Density-matrix bounds for FCS⁻ as the C–F bond stretches, (6e, 6o)

The model geometry is Cs, with these bond lengths in Å: C–F 1.40; C–S 1.68. Angle: S–C–F 110°. From there C–F is set to r = 1.2, 1.4, 1.7, 2, 2.4 and 2.8 Å, the pieces moving rigidly. At each point H is the Coulomb Hamiltonian of 6 electrons in the 6 natural orbitals of a ¹A′ CASSCF/cc-pVDZ solution, with 13 inner orbitals (11 a′, 2 a″) kept full. This finite model is defined by its integrals in double precision, and its lower bounds say nothing about the continuum.

Orbitals at 1.4 Å (Cs labels; main atomic weights):
1 (a′): σ(C–F); F 2p 70%, C 2p 25%
2 (a′): σ(C–S); S 3p 55%, C 2p 39%
3 (a″): π(C–S); S 3p 74%, C 2p 25%
4 (a″): π*(C–S); C 2p 66%, S 3p 25%
5 (a′): σ*(C–S); S 3p 36%, C 2p 28%, C 2s 19%
6 (a′): σ*(C–F); C 2p 56%, F 2p 16%, non-valence 13%

E(r) is H's lowest singlet eigenvalue, in millihartree (mEh) from −534.777 hartree. The correlation energy will mean its depth below the restricted Hartree–Fock solution of H that is reached from Φ, the closed-shell determinant of these orbitals with most weight in that state. How do the lower bounds hold up along this path, and do MP2 or coupled cluster fall below them?

Energy bounds are rounded outwards (lower ones down, upper ones up), and MP2, CCSD and CCSD(T) energies towards E. The bounds' gaps, and the percentages that follow, come from the printed numbers.

⟨H⟩ is linear in the one- and two-electron density matrices (the moments), so its minimum under conditions that every state obeys is a lower bound, here certified in interval arithmetic. The minimizing moments are called the optimum. With annihilators a, occupations n = a†a and their total N, ⟨B†B⟩ ≥ 0 for any linear combination B of monomials aa (D), a†a† (Q) or a†a (G). For aaa (T1) or a†aa (T2), the three-electron terms cancel in ⟨B†B + BB†⟩ ≥ 0. The moments are spin-invariant, and obey the sum rules ⟨X(N − 6)⟩ = ⟨XS_z⟩ = 0 for X = 1 or a†a.

Full CI gives the trial state Ψ (¹A′), which is numerically exact, so the gaps below are the lower bounds' own slack.
r | natural occupations | weight of Φ | correlation energy | E ≤
1.2 Å | 1.99 1.97 1.96 0.04 0.03 0.01 | 0.96 | 61.1 | −36.014
1.4 Å | 1.98 1.97 1.95 0.05 0.03 0.02 | 0.95 | 72.2 | −73.348
1.7 Å | 1.97 1.96 1.94 0.06 0.05 0.03 | 0.93 | 82.8 | −61.058
2 Å | 1.97 1.94 1.93 0.07 0.06 0.03 | 0.92 | 86.4 | −36.257
2.4 Å | 1.97 1.95 1.93 0.07 0.05 0.03 | 0.93 | 82.5 | −7.029
2.8 Å | 1.98 1.96 1.93 0.07 0.04 0.02 | 0.94 | 73.1 | 13.138

Lower bounds, with each gap as a share of the correlation energy:
r | DQ | DQG | DQG+T1 | DQG+T1+T2
1.2 Å | −189.9 (252%) | −38.91 (4.7%) | −36.857 (1.4%) | −36.183 (0.28%)
1.4 Å | −264.5 (265%) | −76.67 (4.6%) | −74.446 (1.5%) | −73.572 (0.31%)
1.7 Å | −282 (267%) | −64.51 (4.2%) | −62.426 (1.7%) | −61.325 (0.32%)
2 Å | −263 (262%) | −39.63 (3.9%) | −37.699 (1.7%) | −36.533 (0.32%)
2.4 Å | −216 (253%) | −9.92 (3.5%) | −8.360 (1.6%) | −7.278 (0.30%)
2.8 Å | −140.9 (211%) | 11.146 (2.7%) | 12.069 (1.5%) | 12.983 (0.21%)
mean seconds | 0.04 | 0.06 | 0.1 | 0.6

Next is the DQG optimum, uncertified. An eigenvalue is the least value of a condition's mean square over B with coefficients of norm 1 (– if above −10⁻⁵).
r | DQG gap | largest difference from Ψ's occupations | T1 eigenvalue | T2 eigenvalue | gap closed by T1
1.2 Å | 2.896 | 0.0042 | −0.0033 | −0.0053 | 71%
1.4 Å | 3.322 | 0.0045 | −0.0045 | −0.0063 | 67%
1.7 Å | 3.452 | 0.0054 | −0.0057 | −0.0075 | 60%
2 Å | 3.373 | 0.0068 | −0.0059 | −0.0092 | 57%
2.4 Å | 2.891 | 0.0082 | −0.0054 | −0.0077 | 54%
2.8 Å | 1.992 | 0.0063 | −0.0048 | −0.0067 | 46%

At 1.4 Å, Ψ has the leading weights |222000⟩ 0.949, |220200⟩ 0.015, |211110⟩ 0.013 (digits are occupations of that point's natural orbitals, in order). The DQG optimum violates T2, for example on orbitals 2 [σ(C–S)], 3 [π(C–S)], 4 [π*(C–S)] and 5 [σ*(C–S)]. Take B₁ = a†₃↓a₃↑a₂↓ and B₂ = a†₅↑a₄↑a₃↑ (braces are anticommutators).
rounded mean of | Ψ | DQG
{B₁†, B₁} = n₂↓n₃↑(1−n₃↓) + (1−n₂↓)(1−n₃↑)n₃↓ = n₃↓ + n₂↓n₃↑ − n₂↓n₃↓ − n₃↑n₃↓ | 0.0092 | 0.0082
{B₂†, B₂} = n₃↑n₄↑(1−n₅↑) + (1−n₃↑)(1−n₄↑)n₅↑ | 0.0016 | 0.0003
{B₁†, B₂} = −[n₃↑ + (1−n₃↑)]a†₂↓a†₅↑a₄↑a₃↓ = −a†₂↓a†₅↑a₄↑a₃↓ | −0.0031 | −0.0051
In the last column the cross term's size exceeds the Cauchy–Schwarz limit √(0.0082×0.0003) = 0.0016. For B = B₁ + 2B₂, ⟨B†B + BB†⟩ = 0.0082 + 4×0.0003 − 4×0.0051 = −0.0110, against 0.0032 in Ψ. Alone, this 2×2 block gives E ≥ −76.47, closing 6.0% of the gap.

That optimum also violates T1, for example on orbitals 1 [σ(C–F)], 3 [π(C–S)] and 4 [π*(C–S)]. For B = a₄↑a₃↑a₁↑, {B†, B} = n₁↑n₃↑n₄↑ + (1−n₁↑)(1−n₃↑)(1−n₄↑) = 1 − n₁↑ − n₃↑ − n₄↑ + n₁↑n₃↑ + n₁↑n₄↑ + n₃↑n₄↑ has the mean 0.0010 in Ψ, but −0.0012 in that optimum. Alone, this inequality gives E ≥ −76.64, closing 0.9% of the gap.

At 1.7 Å, where the DQG gap is largest in mEh, Ψ has the leading weights |222000⟩ 0.933, |220200⟩ 0.020, |202020⟩ 0.017. The DQG optimum violates T1, for example on orbitals 1 [σ(C–S)], 5 [σ*(C–F)] and 6 [σ*(C–S)]. For B = a₆↑a₅↑a₁↑, {B†, B} = n₁↑n₅↑n₆↑ + (1−n₁↑)(1−n₅↑)(1−n₆↑) = 1 − n₁↑ − n₅↑ − n₆↑ + n₁↑n₅↑ + n₁↑n₆↑ + n₅↑n₆↑ has the mean 0.001 in Ψ, but −0.002 in that optimum. Alone, this inequality gives E ≥ −64.43, closing 2.3% of the gap.

That optimum also violates T2, for example on orbitals 3 [π(C–S)], 4 [π*(C–S)] and 5 [σ*(C–F)]. For B = a†₅↑a₄↑a₃↑, {B†, B} = n₃↑n₄↑(1−n₅↑) + (1−n₃↑)(1−n₄↑)n₅↑ = n₅↑ + n₃↑n₄↑ − n₃↑n₅↑ − n₄↑n₅↑ has the mean 0.001 in Ψ, but −0.002 in that optimum. Alone, this inequality gives E ≥ −64.44, closing 2.0% of the gap.

At 2.8 Å, Ψ has the leading weights |222000⟩ 0.939, |220200⟩ 0.026, |211110⟩ 0.017. The DQG optimum violates T1, for example on orbitals 2 [σ(C–S)], 3 [π(C–S)], 4 [π*(C–S)] and 5 [σ*(C–S)]. Take B₁ = a₅↑a₄↑a₃↓ and B₂ = a₅↓a₅↑a₂↑.
rounded mean of | Ψ | DQG
{B₁†, B₁} = n₃↓n₄↑n₅↑ + (1−n₃↓)(1−n₄↑)(1−n₅↑) = 1 − n₃↓ − n₄↑ − n₅↑ + n₃↓n₄↑ + n₃↓n₅↑ + n₄↑n₅↑ | 0.0060 | 0.0045
{B₂†, B₂} = n₂↑n₅↑n₅↓ + (1−n₂↑)(1−n₅↑)(1−n₅↓) | 0.0010 | 0.0006
{B₁†, B₂} = −[n₅↑ + (1−n₅↑)]a†₃↓a†₄↑a₅↓a₂↑ = −a†₃↓a†₄↑a₅↓a₂↑ | 0.0023 | 0.0038
In the last column the cross term's size exceeds the Cauchy–Schwarz limit √(0.0045×0.0006) = 0.0016. For B = B₁ − B₂, ⟨B†B + BB†⟩ = 0.0045 + 0.0006 − 2×0.0038 = −0.0025, against 0.0024 in Ψ. Alone, this 2×2 block, the better of two tried, gives E ≥ 11.221, closing 3.8% of the gap.

MP2, CCSD (iterated from the CISD amplitudes) and CCSD(T) are floating-point values for the same H, on the restricted Hartree–Fock solution that Φ relaxes to.
r | HOMO–LUMO gap (hartree) | MP2 | CCSD | CCSD(T)
1.2 Å | 0.60 | −22.9 | −35.24 | −35.79
1.4 Å | 0.57 | −56.8 | −72.24 | −73.03
1.7 Å | 0.54 | −40.7 | −59.69 | −60.66
2 Å | 0.54 | −14.6 | −34.78 | −35.83
2.4 Å | 0.48 | 12.7 | −5.57 | −6.59
2.8 Å | 0.47 | 30.6 | 14.56 | 13.57
All the values shown lie above the upper bounds, and so above E.

One point's lower bound and another's upper bound enclose E(2.8 Å) − E(1.4 Å), which the trial energies put at 86.486.
conditions | at least | at most | width over that
DQG | 11.146 − (−73.348) = 84.494 | 13.138 − (−76.67) = 89.808 | 6.1%
DQG+T1 | 12.069 − (−73.348) = 85.417 | 13.138 − (−74.446) = 87.584 | 2.5%
DQG+T1+T2 | 12.983 − (−73.348) = 86.331 | 13.138 − (−73.572) = 86.71 | 0.44%
DQG proves that 1.4 Å is the lowest of these points in this orbital space, whereas DQ cannot rule out 1.2 Å, 1.7 Å, 2 Å, 2.4 Å or 2.8 Å.